Four strictly correlated electrons in a dot of 16 squares

In the continuous plane, the density ρ is constant on unit squares, listed with their lowest corners: A (1,0) 0.25, B (2,0) 0.35, C (1,1) 0.4, D (0,2) 0.4, E (1,2) 0.3, F (2,2) 0.15, G (0,3) 0.25, H (1,3) 0.1, J (2,3) 0.1, K (0,4) 0.1, L (1,4) 0.15, M (2,4) 0.25, P (3,4) 0.35, Q (0,5) 0.15, R (1,5) 0.3, Y (2,5) 0.4. Pairs at distance d repel with w = 1/√(d² + 1). V is the least mean repulsion of any plan, a joint distribution of the 4 positions with density ρ.

Bounds on V are rounded outwards (lower ones down, upper ones up), and the constant κ is rounded up. Gaps come from the printed numbers.

With ∫rρ = (7.05, 13.1) and ∫r²ρ ≈ 71.167, the mean d² of a pair is at most (2/3)(71.167 − 221.313/4) ≈ 10.56, which would need a fixed centre of mass. As w is falling and convex in d², V ≥ 1.764.

A plan on cell centres becomes a continuous one, with the same distances, when all particles slide together across their cells. This one gives V ≤ 2.069:
probability | cells | d² | repulsion, rounded
0.05 | AEMQ | 4, 17, 26, 5, 10, 5 | 0.4472 + 0.2357 + 0.1925 + 0.4082 + 0.3015 + 0.4082 = 1.9933
0.05 | AEMR | 4, 17, 25, 5, 9, 2 | 0.4472 + 0.2357 + 0.1961 + 0.4082 + 0.3162 + 0.5774 = 2.1808
0.15 | AFGY | 5, 10, 26, 5, 9, 8 | 0.4082 + 0.3015 + 0.1925 + 0.4082 + 0.3162 + 0.3333 = 1.9599
0.05 | BDHY | 8, 10, 25, 2, 13, 5 | 0.3333 + 0.3015 + 0.1961 + 0.5774 + 0.2673 + 0.4082 = 2.0838
0.1 | BDLP | 8, 17, 17, 5, 13, 4 | 0.3333 + 0.2357 + 0.2357 + 0.4082 + 0.2673 + 0.4472 = 1.9274
0.1 | BEKY | 5, 20, 25, 5, 10, 5 | 0.4082 + 0.2182 + 0.1961 + 0.4082 + 0.3015 + 0.4082 = 1.9404
0.1 | BEMQ | 5, 16, 29, 5, 10, 5 | 0.4082 + 0.2425 + 0.1826 + 0.4082 + 0.3015 + 0.4082 = 1.9512
0.05 | CDLP | 2, 9, 13, 5, 13, 4 | 0.5774 + 0.3162 + 0.2673 + 0.4082 + 0.2673 + 0.4472 = 2.2836
0.05 | CDMR | 2, 10, 16, 8, 10, 2 | 0.5774 + 0.3015 + 0.2425 + 0.3333 + 0.3015 + 0.5774 = 2.3336
0.15 | CDPR | 2, 13, 16, 13, 10, 5 | 0.5774 + 0.2673 + 0.2425 + 0.2673 + 0.3015 + 0.4082 = 2.0642
0.1 | CGJY | 5, 5, 17, 4, 8, 4 | 0.4082 + 0.4082 + 0.2357 + 0.4472 + 0.3333 + 0.4472 = 2.2798
0.05 | CHPR | 4, 13, 16, 5, 4, 5 | 0.4472 + 0.2673 + 0.2425 + 0.4082 + 0.4472 + 0.4082 = 2.2206

For a lower bound, take any plan and round each coordinate up or down at random, independently and without bias, to a mesh of spacing h. That adds a variance of h²/6 on average, so if w″ ≤ κ the repulsion rises by at most κh²/6 for each pair and axis, or 2κh² in all. Here w″ peaks at d² = 1.5, and κ = 0.203 suffices. Whatever the plan, each cell's weight goes equally to its corners, giving node occupations m. So for any potential u on the nodes, the rounded plan costs at least the mesh bound, Σmu + min(repulsion − Σu), minimized over all their configurations. For h = 1, with an optimal u rounded:
y = 0, x = 1, 2, 3: m = 0.0625, 0.15, 0.0875; u = 0.075, 0.084, 0
y = 1, x = 1, 2, 3: m = 0.1625, 0.25, 0.0875; u = 0.282, 0.288, 0.17
y = 2, x = 0, 1, 2, 3: m = 0.1, 0.275, 0.2125, 0.0375; u = 0.293, 0.497, 0.503, 0.322
y = 3, x = 0, 1, 2, 3: m = 0.1625, 0.2625, 0.1625, 0.0625; u = 0.355, 0.571, 0.589, 0.391
y = 4, x = 0, 1, 2, 3, 4: m = 0.0875, 0.15, 0.15, 0.175, 0.0875; u = 0.335, 0.551, 0.593, 0.432, 0.197
y = 5, x = 0, 1, 2, 3, 4: m = 0.0625, 0.175, 0.275, 0.25, 0.0875; u = 0.226, 0.41, 0.508, 0.351, 0.152
y = 6, x = 0, 1, 2, 3: m = 0.0375, 0.1125, 0.175, 0.1; u = 0.081, 0.197, 0.261, 0.181
Rounded down, Σmu is 1.472 and the minimum is 0.4708, with particles at (1, 2), (3, 2), (1, 4) and (3, 6).

Finer meshes, with upper bounds from sliding plans across cells of side h (the best of which stands for V in gap/V), give
h | nodes | mesh bound | 2κh², rounded up | V ≥ | V ≤ | gap/V | time
1 | 28 | 1.942 | 0.406 | 1.536 | 2.069 | 26% | 0.08 s
1/2 | 87 | 1.981 | 0.102 | 1.879 | 2.013 | 6.7% | 2 s

Averages over the finest plan (uncertified):
one electron in | the others' centre | nearest neighbour
A, around (1.5, 0.5) | (1.7, 4.1) | 2.2
B, around (2.5, 0.5) | (1.6, 3.9) | 2.5
C, around (1.5, 1.5) | (1.9, 4.1) | 2.0
D, around (0.5, 2.5) | (2.2, 3.6) | 2.1
E, around (1.5, 2.5) | (1.8, 3.4) | 2.1
F, around (2.5, 2.5) | (1.4, 3.5) | 2.0
G, around (0.5, 3.5) | (2.1, 3.2) | 2.1
H, around (1.5, 3.5) | (2.0, 2.9) | 2.0
J, around (2.5, 3.5) | (1.4, 3.3) | 2.0
K, around (0.5, 4.5) | (2.0, 2.7) | 2.3
L, around (1.5, 4.5) | (2.1, 2.8) | 2.0
M, around (2.5, 4.5) | (1.4, 2.8) | 2.1
P, around (3.5, 4.5) | (1.3, 3.1) | 2.2
Q, around (0.5, 5.5) | (2.0, 2.7) | 2.4
R, around (1.5, 5.5) | (2.0, 2.8) | 2.2
Y, around (2.5, 5.5) | (1.5, 2.4) | 2.2